Ising triangular-lattice fragment of six spins with a mode that reaches two spins

With Pauli matrices X, Y, Z, and no cut-off on the quanta, whose energy is the unit,
H = h + a†a + gV(a + a†), g = 1,
h = X₁ + X₂ + X₃ + X₄ + X₅ + X₆ + Z₁Z₂ + Z₂Z₃ + Z₃Z₄ + Z₃Z₆ + Z₄Z₅ + Z₄Z₆ + Z₅Z₆,
V = Z₂ + Z₆.
Enclose the lowest energy E.

Bounds are rounded outwards (lower ones down, upper ones up). Gaps come from the printed numbers.

h has the lowest level −7.399. With |A|² = A†A, dropping |a + gV|² leaves h − V² ≥ −10.761, where
V² = 2 + 2Z₂Z₆.
The bound ignores the commutators
C = [h, V] = −2i(Y₂ + Y₆),
D = [V, C] = −4(X₂ + X₆),
C†C = 8 + 8Y₂Y₆.

Eigenstates have ⟨[H, Va]⟩ = ⟨(C − V)a − gV²⟩ = 0. Adding cg times this and its adjoint turns the square into |a + g(1 − c)V − gcC|², and leaves h − g²[(1 + c²)V² − c(1 − c)D + c²C†C]. Its lowest level, a lower bound on E for any c, is at least −10.682 at c = 0.03, −10.647 at 0.05, −10.623 at 0.1, −10.717 at 0.15 and −10.946 at 0.2 (near the best of eleven values tried, 20 ms in all). For c = 0.1 the operator is
h − 1.01V² + 0.09D − 0.01C†C = −2.1 + X₁ + X₃ + X₄ + X₅ + 0.64(X₂ + X₆) + Z₁Z₂ + Z₂Z₃ + Z₃Z₄ + Z₃Z₆ + Z₄Z₅ + Z₄Z₆ + Z₅Z₆ − 0.08Y₂Y₆ − 2.02Z₂Z₆.

The adiabatic bound works with the coordinate q = (a + a†)/2 instead. The zero-point energy of an oscillator of frequency κ gives a†a ≥ (1 − κ²)q² − (1 − κ)/2, and what is left can be minimized at each q. The lowest level of h + 2qV is concave in q, so it lies above its chords, and its slope is at most 4 in size. At q = 0, ±0.4, …, ±2.4 it is at least −7.399, −8.458, −9.907, −11.427, −12.977, −14.543, −16.118. With κ = 0.05 the worst piece is −6.713 − 3.915q + 0.9975q² − 0.475, at q ≈ 1.962, so E ≥ −11.030. A finer and wider grid gives −11.029 at κ = 0.05, and a coherent state at q = 2 gives E ≤ −10.542.

Ritz gives −8.442 with 1 quantum, −9.159 with 2, −9.987 with 4, −10.499 with 8 and −10.5515799 with 16. From below, E ≥ x if every 64×64 pivot Fₙ = h + n − x − (n + 1)g²VFₙ₊₁⁻¹V is positive, where a completed square shows Fₙ ≥ n/2 for large n. With that and Ritz at 35 quanta, E is in [−10.5515880, −10.5515879] (0.1 s). Relative to the shift from h's level (≈ 3.15) the gaps are 6.6% (square), 2.3% (commutator) and 15% (adiabatic).

uncertified means | h | V² | D | C†C
lowest level at c = 0 | −7.03 | 3.73 | 3.21 | 5.94
at c = 0.1 | −6.82 | 3.89 | 2.06 | 6.37
Ritz state, with ⟨a†a⟩ ≈ 3.8 | −6.70 | 3.92 | 1.58 | 8.00

As g varies, with the lower bounds on the left:
g | square | commutator (c) | adiabatic (κ) | E | coherent state
0.25 | −7.570 | −7.535 (0.2) | −7.628 (0.65) | [−7.499, −7.498] | −7.398
0.5 | −8.128 | −8.020 (0.15) | −8.249 (0.25) | [−7.908, −7.907] | −7.821
0.75 | −9.172 | −9.029 (0.15) | −9.364 (0.1) | [−8.914, −8.913] | −8.893
1 | −10.761 | −10.623 (0.1) | −11.029 (0.05) | [−10.552, −10.551] | −10.542
1.5 | −15.576 | −15.484 (0.05) | −15.949 (0.05) | [−15.453, −15.452] | −15.450
2 | −22.489 | −22.429 (0.03) | −22.912 (0) | [−22.413, −22.412] | −22.411